Which solvable potential comes closest to a spiked oscillator?

In the continuum in three dimensions, H = −∇² + V(r) (ħ = 1, mass ½), with V(r) = r² + 100/r^(3/2). With n radial nodes, bound the levels (n = 0, ℓ = 0), (n = 0, ℓ = 1), (n = 1, ℓ = 0) and (n = 1, ℓ = 1) by pointwise comparison with solvable potentials. Errors, in brackets, are relative to the kinetic energy.

Bounds are rounded outwards (lower ones down, upper ones up). Errors and the gap come from the printed numbers.

Let U be V plus the centrifugal term. If U − W ≥ c everywhere, min–max puts each level above c plus W's level, and U − W ≤ c puts it below. Each c is proved in interval arithmetic, for rounded parameters. Only some of the forms tried are listed. On each side the last is the best, leaving aside any that barely improves on a simpler one. Errors are measured from the middle of the node count's interval.

For n = 0, ℓ = 0, U = r² + 100/r^(3/2), and a validated node count gives 29.3969 < E < 29.3970, with a kinetic energy near 0.955.
- The Morse form, W = α²b²(e^(−2α(r − s)) − 2e^(−α(r − s))), has the level −α²(b − n − ½)² if b > n + ½, on the whole line, which only lowers it. With α = 0.24, s = 3.43 and b = 32.7: W = 61.591104[e^(−0.48(r − 3.43)) − 2e^(−0.24(r − 3.43))] and U − W ≥ 89.0838, tightest at r ≈ 4.0. Adding −(0.24·32.2)² ≈ −59.7220 gives E ≥ 29.361 (3.8%).
- The pseudoharmonic form, W = s(s − 1)/r² + b²r², has the level b(4n + 2s + 1). With s = 12.3 and b = 1: W = 138.99/r² + r² and U − W ≤ 3.9281, tightest at r ≈ 3.4. Adding 1·25.6 ≈ 25.6000 gives E ≤ 29.529 (14%).
- The trigonometric Rosen–Morse form, W = s(s − 1)α²/sin²(αr) − bα cot(αr), has the level −b²/(2n + 2s)² + α²(n + s)² inside a wall at π/α. With α = 0.35, s = 13.6 and b = 46.6: W = 20.9916/sin²(0.35r) − 16.31 cot(0.35r) and U − W ≤ 9.7022, tightest at r ≈ 3.0 and 4.2. Adding 4.76² − (46.6/27.2)² ≈ 19.7224 gives E ≤ 29.425 (2.9%).
The gap is 6.7%. This is how far the two best curves lie from U:
r | 2.5 | 3 | 3.5 | 4.1 | 4.6
probability inside r | 2% | 15% | 48% | 86% | 98%
Morse, below | 0.2039 | 0.0244 | 0.0123 | 0.0039 | 0.1116
trigonometric Rosen–Morse, above | 0.1650 | 0.0001 | 0.0203 | 0.0017 | 0.0699

For n = 0, ℓ = 1, U = r² + 100/r^(3/2) + 2/r², and a validated node count gives 29.5677 < E < 29.5678, with a kinetic energy near 1.13.
- Morse, with α = 0.24, s = 3.45 and b = 32.8: W = 61.968384[e^(−0.48(r − 3.45)) − 2e^(−0.24(r − 3.45))] and U − W ≥ 89.6295, tightest at r ≈ 3.0. Adding −(0.24·32.3)² ≈ −60.093504 gives E ≥ 29.535 (2.9%).
- Pseudoharmonic, with s = 12.4 and b = 1: W = 141.36/r² + r² and U − W ≤ 3.897, tightest at r ≈ 3.4. Adding 1·25.8 ≈ 25.800 gives E ≤ 29.70 (12%).
- Trigonometric Rosen–Morse, with α = 0.36, s = 13.3 and b = 40.3: W = 21.201264/sin²(0.36r) − 14.508 cot(0.36r) and U − W ≤ 8.966, tightest at r ≈ 3.0 and 3.9. Adding 4.788² − (40.3/26.6)² ≈ 20.6296 gives E ≤ 29.596 (2.5%).

For n = 1, ℓ = 0, U = r² + 100/r^(3/2), and a validated node count gives 33.1556 < E < 33.1557, with a kinetic energy near 2.84.
- Morse, with α = 0.22, s = 3.44 and b = 39.6: W = 75.898944[e^(−0.44(r − 3.44)) − 2e^(−0.22(r − 3.44))] and U − W ≥ 103.3407, tightest at r ≈ 2.8 and 4.5. Adding −(0.22·38.1)² ≈ −70.2579 gives E ≥ 33.082 (2.6%).
- Pseudoharmonic, with s = 12.3 and b = 1: W = 138.99/r² + r² and U − W ≤ 3.929, tightest at r ≈ 3.4. Adding 1·29.6 ≈ 29.600 gives E ≤ 33.53 (13%).
- Trigonometric Rosen–Morse, with α = 0.34, s = 13.8 and b = 52: W = 20.419584/sin²(0.34r) − 17.68 cot(0.34r) and U − W ≤ 10.9994, tightest at r ≈ 2.8 and 4.6. Adding 5.032² − (52/29.6)² ≈ 22.2348 gives E ≤ 33.235 (2.8%).

For n = 1, ℓ = 1, U = r² + 100/r^(3/2) + 2/r², and a validated node count gives 33.3299 < E < 33.3300, with a kinetic energy near 3.02.
- Morse, with α = 0.23, s = 3.45 and b = 36.4: W = 70.090384[e^(−0.46(r − 3.45)) − 2e^(−0.23(r − 3.45))] and U − W ≥ 97.6876, tightest at r ≈ 4.4. Adding −(0.23·34.9)² ≈ −64.4327 gives E ≥ 33.254 (2.5%).
- Pseudoharmonic, with s = 12.4 and b = 1: W = 141.36/r² + r² and U − W ≤ 3.897, tightest at r ≈ 3.4. Adding 1·29.8 ≈ 29.800 gives E ≤ 33.70 (12%).
- Trigonometric Rosen–Morse, with α = 0.34, s = 13.8 and b = 51.3: W = 20.419584/sin²(0.34r) − 17.442 cot(0.34r) and U − W ≤ 11.0887, tightest at r ≈ 2.8 and 4.6. Adding 5.032² − (51.3/29.6)² ≈ 22.3174 gives E ≤ 33.407 (2.6%).

By these comparisons, the step from (n = 0, ℓ = 1) up to (n = 1, ℓ = 0) is between 3.48 and 3.70, which proves their order.